Handy–Bessis bounds for a linear rotor in the potential 10 cos θ + 40 cos²θ − cos⁶θ, with M = 0

A linear rigid rotor at an angle θ to a field has H = J² + V, with V = 10 cos θ + 40 cos²θ − cos⁶θ, in units of its rotational constant. Its angular momentum about the field is M = 0, and J is not truncated. Bound the lowest level of this sector, E₀.

Bounds, including derived ones, are rounded outwards (lower ones down, upper ones up). Widths and widening factors come from the printed numbers, and keep two significant digits.

Let z = cos θ, with a prime for d/dz. The lowest state has no node, so μₜ = ∫zᵗψ dz are the moments of a positive measure. For a test function h, (H − E)h = R with
  R = (z² − 1)h″ + 2zh′ + (−z⁶ + 40z² + 10z − E)h.
At E = E₀, ∫Rψ dz = 0. Taking h = zᵗ gives
  −μₜ₊₆ + 40μₜ₊₂ + 10μₜ₊₁ + [t(t + 1) − E]μₜ − t(t − 1)μₜ₋₂ = 0
With μ₀ = 1, in terms of E, μ₁, μ₂, μ₃, μ₄ and μ₅,
  μ₆ = −E + 10μ₁ + 40μ₂
  μ₇ = 2μ₁ − Eμ₁ + 10μ₂ + 40μ₃
  μ₈ = −2 + 6μ₂ − Eμ₂ + 10μ₃ + 40μ₄
  μ₉ = −6μ₁ + 12μ₃ − Eμ₃ + 10μ₄ + 40μ₅

Their Hankel matrix must be positive, also when weighted by 1 − z². For instance,
  μ₄μ₆ − μ₅² = −Eμ₄ + 10μ₁μ₄ + 40μ₂μ₄ − μ₅² ≥ 0
Where that fails, some h has R > 0, which the integral above forbids at E₀. At E = 3.6,
  h = z⁴ + 0.6z³ − z² − 0.3z + 0.5
  h′ = 4z³ + 1.8z² − 2z − 0.3
  h″ = 12z² + 3.6z − 2
  R = −z¹⁰ − 0.6z⁹ + z⁸ + 0.3z⁷ + 39.5z⁶ + 34z⁵ − 17.6z⁴ − 16.96z³ + 2.6z² + 1.88z + 0.2
R is positive for −1 < z < 1, with minimum 0.020 at z ≈ −0.169. As h > 0 too, the local energy E + R/h exceeds E, and E₀ > 3.6 (Barta).
At E = 4.78,
  h = z⁸ + 2z⁷ − 3.4z⁶ − 5.1z⁵ + 6.3z⁴ + 5.33z³ − 6.3z² − 2.187z + 2.629
  h′ = 8z⁷ + 14z⁶ − 20.4z⁵ − 25.5z⁴ + 25.2z³ + 15.99z² − 12.6z − 2.187
  h″ = 56z⁶ + 84z⁵ − 102z⁴ − 102z³ + 75.6z² + 31.98z − 12.6
  R = −z¹⁴ − 2z¹³ + 3.4z¹² + 5.1z¹¹ + 33.7z¹⁰ + 84.67z⁹ − 42.48z⁸ − 133.373z⁷ + 15.823z⁶ + 63.578z⁵ − 0.814z⁴ − 9.9974z³ + 0.004z² + 0.38986z + 0.03338
R is positive for −1 < z < 1, with minimum 0.0022 at z ≈ −0.125. Also h > 0, so E₀ > 4.78.
At E = 8,
  h = −z⁴ − 0.8z³ + 2z² + 0.7z − 0.75
  h′ = −4z³ − 2.4z² + 4z + 0.7
  h″ = −12z² − 4.8z + 4
  R = z¹⁰ + 0.8z⁹ − 2z⁸ − 0.7z⁷ − 39.25z⁶ − 42z⁵ + 60z⁴ + 44.8z³ − 15z² − 6.9z + 2
R is positive for −1 < z < 1, with minimum 0.14 at z ≈ 0.295. Here h changes sign at z ≈ −0.815 and 0.540. Kept only where h < 0, so that hR < 0, the test function is a trial state of energy below E, so E₀ < 8.
At E = 4.9,
  h = −z⁸ − 3z⁷ + 5z⁶ + 8z⁵ − 9.8z⁴ − 8.4z³ + 10z² + 3.43z − 4.105
  h′ = −8z⁷ − 21z⁶ + 30z⁵ + 40z⁴ − 39.2z³ − 25.2z² + 20z + 3.43
  h″ = −56z⁶ − 126z⁵ + 150z⁴ + 160z³ − 117.6z² − 50.4z + 20
  R = z¹⁴ + 3z¹³ − 5z¹² − 8z¹¹ − 30.2z¹⁰ − 121.6z⁹ + 92.9z⁸ + 213.27z⁷ − 66.395z⁶ − 107.2z⁵ + 18.02z⁴ + 17.56z³ − 1.3z² − 0.597z + 0.1145
R is positive for −1 < z < 1, with minimum 0.014 at z ≈ −0.335. Here h changes sign at z ≈ −0.988 and 0.871, so E₀ < 4.9.
The table has the best bounds found as more moments are used, each with an exactly checked h. Diagonalization guides the search for E. The interval's width is relative to the first excitation energy in this sector, E₁ − E₀ ≈ 11.2.

moments up to | matrix size | E₀ | width | seconds
z⁶ | 4 | [−0.7, 49.3] | 4.5 | 0.04
z⁸ | 5 | [1.0, 15.2] | 1.3 | 0.04
z¹⁰ | 6 | [3.9, 7.4] | 0.31 | 0.05
z¹² | 7 | [4.53, 5.05] | 0.046 | 0.05
z¹⁴ | 8 | [4.798, 4.874] | 0.0068 | 0.06
z¹⁶ | 9 | [4.8269, 4.8342] | 6.5×10⁻⁴ | 0.06
z²⁰ | 11 | [4.830787, 4.830804] | 1.5×10⁻⁶ | 0.09
z²⁴ | 13 | [4.8307955, 4.8307956] | 8.9×10⁻⁹ | 0.1

With moments up to z¹²: leaving out the matrix weighted by 1 − z² widens the interval to [0.2, 99.5], by a factor of 190, partly because the search misses an excluded range of E nearer E₀.

Let E* be the lowest level for M = 1. With test functions (1 − z²)^(1/2) h,
  R = (z² − 1)h″ + 4zh′ + (−z⁶ + 40z² + 10z + 2 − E)h
  −μₜ₊₆ + 40μₜ₊₂ + 10μₜ₊₁ + [(t + 1)(t + 2) − E]μₜ − t(t − 1)μₜ₋₂ = 0
  μ₆ = 2 − E + 10μ₁ + 40μ₂
  μ₇ = 6μ₁ − Eμ₁ + 10μ₂ + 40μ₃
  μ₈ = −2 + 12μ₂ − Eμ₂ + 10μ₃ + 40μ₄
At E = 5.3,
  h = z⁴ + 0.7z³ − z² − 0.34z + 0.55
  h′ = 4z³ + 2.1z² − 2z − 0.34
  h″ = 12z² + 4.2z − 2
  R = −z¹⁰ − 0.7z⁹ + z⁸ + 0.34z⁷ + 39.45z⁶ + 38z⁵ − 8.3z⁴ − 13.31z³ − 0.1z² + 1.062z + 0.185
R is positive for −1 < z < 1, with minimum 0.052 at z ≈ −0.200. Also h > 0, so E* > 5.3.
At E = 6.1,
  h = z⁶ + 1.2z⁵ − 2z⁴ − 1.82z³ + 2.3z² + 0.95z − 1.128
  h′ = 6z⁵ + 6z⁴ − 8z³ − 5.46z² + 4.6z + 0.95
  h″ = 30z⁴ + 24z³ − 24z² − 10.92z + 4.6
  R = −z¹² − 1.2z¹¹ + 2z¹⁰ + 1.82z⁹ + 37.7z⁸ + 57.05z⁷ − 16.972z⁶ − 49.72z⁵ − 4z⁴ + 11.702z³ + 1.95z² − 0.455z + 0.0248
R is positive for −1 < z < 1, with minimum 0.0063 at z ≈ 0.0726. Here h changes sign at z ≈ 0.794, so E* < 6.1.
Moments up to z²⁴ put E* in [5.9776339, 5.9776340], and E* − E₀ in [1.1468383, 1.1468385].